Stretching zero-point energy of the germyl radical

Consider the 3 bonds of the germyl radical (SMILES [GeH3]), leaving out all other motion: 1, 2 and 3 are Ge–H (1.542 Å, a = 1.47 Å⁻¹). With Δrᵢ a bond's extension and aᵢ its Morse parameter, let xᵢ = aᵢΔrᵢ ∈ ℝ, pᵢ = −i∂/∂xᵢ and yᵢ = 1 − exp(−xᵢ). Wilson's kinetic matrix and B3LYP/def2-TZVPP force constants, rounded and without couplings under 0.4%, give symmetric matrices g and f. In cm⁻¹, H = p·gp + y·fy, with

p·gp = 36.6(p₁² + p₂² + p₃²) − 0.35(p₁p₂ + p₁p₃ + p₂p₃),
y·fy = 29900(y₁² + y₂² + y₃²) − 640(y₁y₂ + y₁y₃ + y₂y₃).

Bound its lowest eigenvalue E. All claims are about this model, not about experiment.

Bounds, including any figure marked "at least" or "at most", are rounded outwards (lower ones down, upper ones up); within lower bounds, ε and d·η/2 are rounded up, and the bonds' energies down, while the full N is shrunk slightly. The percentages below come from the printed numbers.

Uncoupled, each bond would be a Morse oscillator with energy √(gᵢᵢfᵢᵢ) − gᵢᵢ/4, in all 3·1036.9571 = 3110.8713. Since |2gᵢⱼpᵢpⱼ| ≤ ε(gᵢᵢpᵢ² + gⱼⱼpⱼ²) for ε = |gᵢⱼ|/√(gᵢᵢgⱼⱼ), and likewise for f, paying for the cross terms leaves the shares (0.99, 0.99, 0.99) of the gᵢᵢ and (0.978, 0.978, 0.978) of the fᵢᵢ. So E ≥ 3·1020.29 = 3060.87, and with one quantum in bond 1 the next level is at least 5047.1.

Completing a square with any vector field F(x) gives p·gp ≥ div F − F·g⁻¹F. Take F = N(y − η) for a matrix N with diagonal d, so that div F = Σdᵢ(1 − yᵢ), and put η = f⁻¹d/2. What remains is a quadratic form, and

E ≥ tr N − d·η/2 whenever f − Nᵀg⁻¹N ⪰ 0.

For N = diag(1029.8, 1029.8, 1029.8) that matrix has the pivots 924, 695, 15.4, and E ≥ 3089.4 − 27.19. The choice N = √(gf) makes the matrix vanish. Its trace is half the sum of the harmonic frequencies 2059.8, 2108.4, 2108.4, which before their rounding is at least 3138.29348. It has d = (1046.10, 1046.10, 1046.10) and η = (0.0179, 0.0179, 0.0179), whose unrounded values give d·η/2 ≤ 28.04992. A rounded version that passes the test exactly is N = [1046.09, −8.1, −8.1; −8.1, 1046.09, −8.1; −8.1, −8.1, 1046.09], which gives 3110.220.

From above, take the product of exp(−bᵢ(1 − mᵢ)xᵢ + bᵢyᵢ), with b = (28.58, 28.58, 28.58) and means ⟨y⟩ = m = (0.0179, 0.0179, 0.0179). Its energy is 1540.9561 (kinetic) + 1541.1891 (variances) + 28.1256 (m·fm). Ritz's method multiplies it by polynomials in y. Each distance below is to the best opposite bound, 3110.243729 or 3110.243730, relative to the anharmonic correction 28.04992.

method | bound | distance | time
N diagonal | ≥ 3062.21 | 171% | 20 ms
N full (9 entries) | ≥ 3110.24356 | 0.00061% | 3 ms
degree 0 (1 function) | ≤ 3110.271 | 0.097% | 20 ms
degree 2 (10 functions) | ≤ 3110.24405 | 0.0011% | 20 ms
degree 4 (35 functions) | ≤ 3110.243730 | 3.6×10⁻⁶% | 20 ms
degree 6 (84 functions) | ≤ 3110.243730 | 3.6×10⁻⁶% | 30 ms

Temple's inequality, with the variance 1.277×10⁻⁵ at degree 6 and the next level's bound 5047.1, gives E ≥ 3110.243729. That beats the full N. So 3110.243729 ≤ E ≤ 3110.243730 for the germyl radical, and the uncoupled value is too high by at least 0.62.

Relative to the diagonal, bonds 1 and 2 are coupled by −0.005 in g and −0.011 in f, and their y's have correlation 0.003 in the Ritz state. Ignoring it in every pair costs at most 49 from below (N diagonal) and at most 0.028 from above (a product).

For other masses, recalculate the full N, and the Ritz value at degree 6 with b and m adapted to the new g. A deuteron on bond 1 makes g₁₁ = 18.54 and 2813.3221 ≤ E ≤ 2813.3223.

Gaps and ratios use the printed bounds unless stated. Intermediate decimals and uncertified values are each rounded from full precision. The final lower bound is from Temple's inequality. The rounded N that is printed proves less.